Glauber dynamics of a lattice gas on the cubic lattice

Every site of the cubic lattice (each site has 6 neighbours) has a particle (●) or none (○). A configuration's weight has a factor 1/3 per bond with both ends occupied and 1/2 per particle. At rate 1 each site is redrawn given the rest. Bound the generator's least nonzero decay rate Δ, for all large periodic systems whose sides are multiples of 6 cells.

All bounds and ranges are rounded outwards (lower limits down, upper ones up). The percentage width comes from the printed bounds.

Dobrushin's bound. A one-site difference between two coupled copies heals at rate 1. It spreads to a neighbour no faster than its influence, the total variation by which it changes that neighbour's law. So Δ ≥ 1 − Σ influence. Throughout, outside neighbours are treated as independent, even if shared or adjacent, which only adds cases. A site's law, as one neighbour (the partner) changes, with one row for each value of its odds:
other neighbours | odds ●:○ without the partner | P(●) if the partner is ●, ○ | influence (decimals rounded up)
●●●●● | 1:486 | 1/1459, 1/487 | 0.0014
●●●●○ | 1:162 | 1/487, 1/163 | 324/79381
●●●○○ | 1:54 | 1/163, 1/55 | 108/8965
●●○○○ | 1:18 | 1/55, 1/19 | 36/1045
●○○○○ | 1:6 | 1/19, 1/7 | 12/133
○○○○○ | 1:2 | 1/7, 1/3 | 4/21
Here 1 − (6·4/21) is −1/7, so it fails.

Pairs. Minus the generator is a sum H of projectors hₓ = 1 − (conditional average over site x), which commute unless adjacent, so H² ≥ H + Σ{h,h′} over bonds. Also {h,h′} ≥ −c(h + h′), with c the two sites' maximal correlation given the rest. The largest distinct values:
their odds without each other | joint weights | c²
1:2, 1:2 | [[1,6], [6,12]] | 24²/(7·18·7·18) = 16/441
So the largest c equals the largest influence, and this gains nothing on Dobrushin.

The coefficient of h may depend on the other sites, which h leaves alone. An exact check shows {h,h′} + ah + a′h′ ≥ 0 with these a, listed by the site's odds without its partner, for partner ●, ○:
1:486 → −0.111, 0.446; 1:162 → 0.067, 0.005; 1:54 → 0.203, 0.011; 1:18 → 0.262, 0.031; 1:6 → 0.348, 0.075; 1:2 → 0.445, 0.137
Over its bonds, a site's a add up to −6·0.111 = −0.666 amid ●●●●●●; 0.446 + 5·0.067 = 0.781 amid ●●●●●○; 2·0.005 + 4·0.203 = 0.822 amid ●●●●○○; 3·0.011 + 3·0.262 = 0.819 amid ●●●○○○; 4·0.031 + 2·0.348 = 0.82 amid ●●○○○○; 5·0.075 + 0.445 = 0.82 amid ●○○○○○; 6·0.137 = 0.822 amid ○○○○○○. The largest possible sum is 0.822, so Δ ≥ 0.178.

Clusters. A semidefinite program shares the products in H² among the bonds and the connected sets of k sites, so that each set's Σb{h,h′} + Σah is ≥ 0 for every boundary. Then Δ ≥ 1 − Σa, summed over the sets that contain a site.
k | shapes | boundary cases | Δ ≥ (each a constant) | Δ ≥ (each a depends on the neighbours) | unknowns in the latter | seconds
2 | 1 | 21 | fails (≈ −0.14) | 0.183 | 12 | 0.05
3 | 1 | 126 | fails (≈ −0.048) | 0.211 | 41 | 0.4
4 | 3 | 830 | 0.0406 | 0.229 | 95 | 14
Without the positive products of non-neighbours, k = 4 gives 0.201.

Upper bound. Δ ≤ ⟨H²⟩/⟨H⟩ for any test function. Take Σεₓuₓ, with u = 1, 0 on ●, ○ and ε alternating in sign. With dₓ = hₓuₓ, the ratio is 1 + 2Σ_bonds Re(ε*ε′)⟨dd′⟩/Σ_sites |ε|²⟨d²⟩. Each average lies between its extremes over all boundary conditions of a surrounding patch:
patch | ⟨d²⟩ | ⟨dd′⟩ | Δ ≤
12 sites (0.04 s) | 0.08 to 0.216 | 0.0078 to 0.0363 | 0.784
14 sites (0.06 s) | 0.08 to 0.211 | 0.0079 to 0.0358 | 0.776
20 sites (1 s) | 0.08 to 0.189 | 0.008 to 0.0328 | 0.747
Per cell, the last is 1 + (−6·0.008)/(0.189). So 0.229 ≤ Δ ≤ 0.747, a width of 69% of the upper bound.